The ground-state spin of Fe₈ as a pair of butterflies linked at the wing tips

All 8 sites are Fe³⁺ (s = 5/2). H = Σ J Sᵢ·Sⱼ over 12 bonds (model values, cm⁻¹):
J = 20 on 3–7, 4–8
J = 10 on 1–2, 1–3, 1–4, 2–3, 2–4, 5–6, 5–7, 5–8, 6–7, 6–8
Without diagonalizing, which total spin from 0 to 20 has the least energy E(S)? M is the total Sᶻ.

Bounds are rounded outwards (lower ones down, upper ones up) unless marked “about”. Differences and the percentage come from the printed bounds.

Lieb–Mattis fails on the loop 1–2–3–1, with its 3 antiferromagnetic bonds. A best collinear state turns 3, 4, 5, 6 down and frustrates 1–2, 5–6, for an energy −875 + 2×125 = −625 and |M| = 0.

S(A) sums the spins on the sites A, and a ⊗ b → c gives the sizes of two spins and of their sum. In a coupled state Sᵢ acts as gᵢS(A) (projection theorem), with g = 1 at first. Joining A to B adds the energy K times the product S(A)·S(B), where K = Σ J gᵢgⱼ over the bonds between them:
  Align S(1,2,7) to 15/2: g = 1/3, inner bonds 10×6.25 = 62.5.
  Align S(4,5,6) to 15/2: g = 1/3, inner bonds 10×6.25 = 62.5.
  S(4,5,6) with S₈, 15/2 ⊗ 5/2 → 5: product (30 − 63.75 − 8.75)/2 = −21.25, K = 20×(1/3) + 2×10×(1/3) = 40/3, energy −850/3; g scales by (63.75 − 21.25)/30 = 17/12 and −5/12.
  S₃ with S(4,5,6,8), 5/2 ⊗ 5 → 15/2: product (63.75 − 8.75 − 30)/2 = 12.5, K = 0, energy 0; g scales by (8.75 + 12.5)/63.75 = 1/3 and 2/3.
  S(1,2,7) with S(3,4,5,6,8), 15/2 ⊗ 15/2 → 0: product (0 − 63.75 − 63.75)/2 = −63.75, K = 2×10×(1/3)×(1/3) + 4×10×(17/54)×(1/3) + 20×(1/3)×(1/3) = 700/81, energy −14875/27.
So min E ≤ 2×62.5 − 850/3 − 14875/27 = −19150/27, with S = 0. A matrix-product state certifies E(0) ≤ −717.03. Any sector with a lower bound above that is out.

Split H − 55M into solvable pieces, whose minima add up to a lower bound. M′ is a piece's own M:
  20 S₃·S₇ − 17.5M′ is least at 5/2 ⊗ 5/2 → 0: 20×(−8.75) − 17.5×0 = −175; likewise S₄·S₈
  2.5 S(1,2,3)² − 17.5M′ is least at spin 5/2: 2.5×8.75 − 17.5×(5/2) = −21.875; likewise S(1,2,4)², S(5,6,7)² and S(5,6,8)²
  5 S(1,2)·S(3,4) − 20M′ is least at 5 ⊗ 5 → 3: 5×(−24) − 20×3 = −180; likewise S(5,6)·S(7,8)
Bonds in several pieces get their full J: 2×5 = 10 on 1–2, 1–3 (and bonds equivalent by symmetry). The pieces' fields total 20 + 2×17.5 = 55 on every site. Subtract the squares' s(s+1) terms, 262.5. The sum is −2×175 − 4×21.875 − 2×180 − 262.5 = −1060, so at M = S, E(S) ≥ −1060 + 55S. That reaches −717.03 at S ≈ 6.24, and excludes S ≥ 7.

A moment bound minimizes ⟨H⟩ requiring only ⟨O†O⟩ ≥ 0 for spin polynomials O of a given degree (at degree 3, scalars and vectors on connected sites), and that S² acts as S(S+1) in the moments used. Optimality adds two facts about a sector's lowest state: ⟨[H, Sᵢ·Sⱼ×Sₖ]⟩ = 0, and ⟨[O, [H, O]]⟩ ≥ 0 for O = Σ c Sᵢ·Sⱼ. Certified bounds on E(S) (costs are for S = 0), with a dash where one wasn't run:
S | multiplets | degree 1 (7 moments, <0.1 s) ≥ | degree 2 (67, <0.1 s) ≥ | + optimality (67, 0.1 s) ≥ | + degree 3 (227, 0.3 s) ≥ | trial ≤
0 | 2666 | −875.01 | −720.64 | −720.58 | −720.28 | −717.03
1 | 7700 | −869.99 | −715.64 | −715.60 | −715.20 | −715.04
2 | 11,900 | −859.84 | −705.66 | – | – | –
3 | 14,875 | −844.36 | −690.68 | – | – | –
4 | 16,429 | −823.23 | −670.64 | – | – | –
5 | 16,576 | −796.02 | −644.55 | – | – | –
6 | 15,520 | −762.26 | −611.42 | – | – | –
The spins not listed are already excluded.

Degree 1 removes none; degree 2 removes S = 1 to 6. E(0) is enclosed to 3.25 cm⁻¹ (0.45% of 717.03). So the ground state has S = 0, as the collinear state suggests. The lowest level of another spin lies between −715.2 + 717.03 = 1.83 and −715.04 + 720.28 = 5.24 cm⁻¹ higher. In H − hM, no higher spin crosses before h = 1.83 cm⁻¹, about 2.0 T at g = 2 (0.9337 cm⁻¹ per tesla).

Uncertified, symmetrized ⟨Sᵢ·Sⱼ⟩ at S = 0 in the last relaxation (trial state in brackets), for one bond of each symmetry class: 3.95 (1.25) on 1–2, −6.38 (−5.61) on 1–3, −7.22 (−7.32) on 3–7.